Weighted cluster bounds for the Kondo lattice model on the zigzag ladder at n = 1

Spin-½ electrons move on an infinite one-dimensional lattice. Each site i also has a localized spin ½, labelled i′. The bonds are of two types:
  α (first neighbours): j–(j+1), with t = 1
  β (second neighbours): j–(j+2), with t = 0.5
Each site has four bonds.

  H = −Σ_bonds t T_ij + Σ_sites J_K S_i·S_i′,

with T_ij = Σ_σ (c†_iσ c_jσ + h.c.), n_i = n_i↑ + n_i↓ and S_i the spin at i. Here J_K = 3. There is n = 1 electron per site, and e is the ground-state energy per site. How well do clusters of 2 to 5 sites, and stars, bound e from below?

Bounds are rounded outwards (lower ones down, upper ones up), and levels are rounded down unless marked “about”. Unless stated otherwise, gaps and percentages come from the printed numbers.

Single bonds. Sharing each site's terms equally among its bonds writes H as a sum of two-site operators h.
  α, 1 per cell: h = −T_12 + 0.75(S_1·S_1′ + S_2·S_2′). With N = 0 to 4 electrons the lowest levels are 0, −0.1875 − 0.125√97 ≥ −1.4187, −2.1557, −0.1875 − 0.125√97 ≥ −1.4187 and 0.
  β, 1 per cell: h = −0.5 T_12 + 0.75(S_1·S_1′ + S_2·S_2′). The levels are 0, −0.1875 − 0.125√37 ≥ −0.9479, −1.3856, −0.1875 − 0.125√37 ≥ −0.9479 and 0.
The minima add, so e ≥ −2.1557 − 1.3856 = −3.5413.

Stars. Give each site its own terms and half of each of its bonds. Its neighbours then enter through a single orbital 2, with hopping ½√(Σt²).
  Σt² = 2 × 1² + 2 × 0.5², so h = −√0.625 T_12 + 3 S_1·S_1′, with lowest levels 0, −2.5, −2.5630, −2.5 and 0 for N = 0 to 4.
So e ≥ −2.5630.

Upper bounds come from trial states. Uncorrelated sites, filled at random so as to minimize just the on-site terms, have energy −2.25. A Fermi sea among frozen local spins (hardly any net spin) gives e ≤ −1.5274. Matrix-product states of bond dimension 16, 40 and 100 give e ≤ −2.5278, −2.5293 and −2.5294. A gap is the distance from a lower bound to −2.5294, relative to the energy −2.25 + 2.5294 = 0.2794 gained over the uncorrelated sites.

Anderson's clusters. Averaging a ground state over the lattice's symmetries keeps its energy and gives equivalent terms equal means. So if a cluster operator h has the same total coefficient, for each type of term, as one cell of H − μ Σ n_i, then e − μ = ⟨h⟩, which is at least the lowest level λ of h over all sectors of particle number and Sᶻ. Each bound has its own best μ, and a cluster's means refer to a mixture of the lowest states of h with the right density. The table gives the lower bound on e when each total is shared equally, and when the shares are optimized.
row | sites | shape | bonds | largest sector | equal weights | optimized | gap | seconds
(a) | 0 1 2 | triangle | 2α 1β | 56 | −2.7622 | −2.7622 | 83% | <0.1
(b) | 0 1 2 3 | two triangles | 3α 2β | 346 | −2.6588 | −2.5928 | 23% | 0.3
(c) | 0 1 2 3 4 | three triangles | 4α 3β | 2252 | −2.6216 | −2.5422 | 4.6% | 2
Optimized, (b) with 4 sites beats every equal-weight row.

Number the sites as listed, from 1. Row (b) has bonds α 12 23 34, β 13 24. Its optimized weights, at μ = −0.01, round to
  h = −0.51(T_12 + T_34)/2 − 0.49 T_23 − 0.5(T_13 + T_24)/2 + 0.04(S_1·S_1′ + S_4·S_4′)/2 + 2.96(S_2·S_2′ + S_3·S_3′)/2 − 0.03(n_1 + n_4)/2 + 0.04(n_2 + n_3)/2.
With 0, 1, 2, … electrons the lowest levels are about 0.00, −1.57, −2.53, −2.557, −2.583, −2.582, −2.539, −1.46, 0.02. The proved minimum gives e ≥ −2.5828 − 0.01 = −2.5928.

Row (c) has bonds α 12 23 34 45, β 13 24 35. In its certificate, at μ = −0.09, h is the sum over rows of the coefficient times the average of the operators.
operators | equal share | mean at equal shares (uncertified) | optimized coefficient, rounded
T_ij on α bonds, total −1:
  T_12, T_45 | 1/2 | 0.58 | −0.07
  T_23, T_34 | 1/2 | 0.55 | −0.93
T_ij on β bonds, total −0.5:
  T_13, T_35 | 2/3 | 0.33 | −0.45
  T_24 | 1/3 | 0.31 | −0.05
S_i·S_i′, total 3:
  S_1·S_1′, S_5·S_5′ | 2/5 | −0.67 | 0.02
  S_2·S_2′, S_4·S_4′ | 2/5 | −0.62 | 0.32
  S_3·S_3′ | 1/5 | −0.60 | 2.66
n_i, total 0.09:
  n_1, n_5 | 2/5 | 1.01 | 0
  n_2, n_4 | 2/5 | 1.00 | −0.03
  n_3 | 1/5 | 0.99 | 0.12
The levels are about 0.00, −2.13, −2.34, −2.443, −2.451, −2.452, −2.443, −2.426, −2.31, −2.16, 0.18. The proved minimum gives e ≥ −2.4523 − 0.09 = −2.5423. A separate certificate, not shown, has less rounded coefficients, and its own minimum over all particle numbers gives −2.5422. Equal weights let ⟨S_3·S_3′⟩ exceed ⟨S_1·S_1′⟩ by 0.07, and the optimum brings both to about −0.65.

Reweighting (c) gains 0.0794, or 86% of its gap at equal weights. By the unrounded bounds of separate runs, reweighting only S_i·S_i′ gives 24% of that gain, only T_ij gives under 1% and only n_i gives under 1%. Reweighting all but S_i·S_i′ gives 1%, all but T_ij gives 25% and all but n_i gives 99%.

The gap 0.0128 of (c) splits among the terms of H by the difference of their uncertified means:
term | coefficient per site | mean in the bound | in the best trial state | part of the gap
T_ij on α bonds | −1 | 0.4828 | 0.4552 | 0.0276
T_ij on β bonds | −0.5 | 0.2394 | 0.1970 | 0.0212
S_i·S_i′ | 3 | −0.6466 | −0.6586 | −0.0360

Result: −2.5422 ≤ e ≤ −2.5294, a gap of 4.6%. The lower bound comes from the separate certificate for row (c).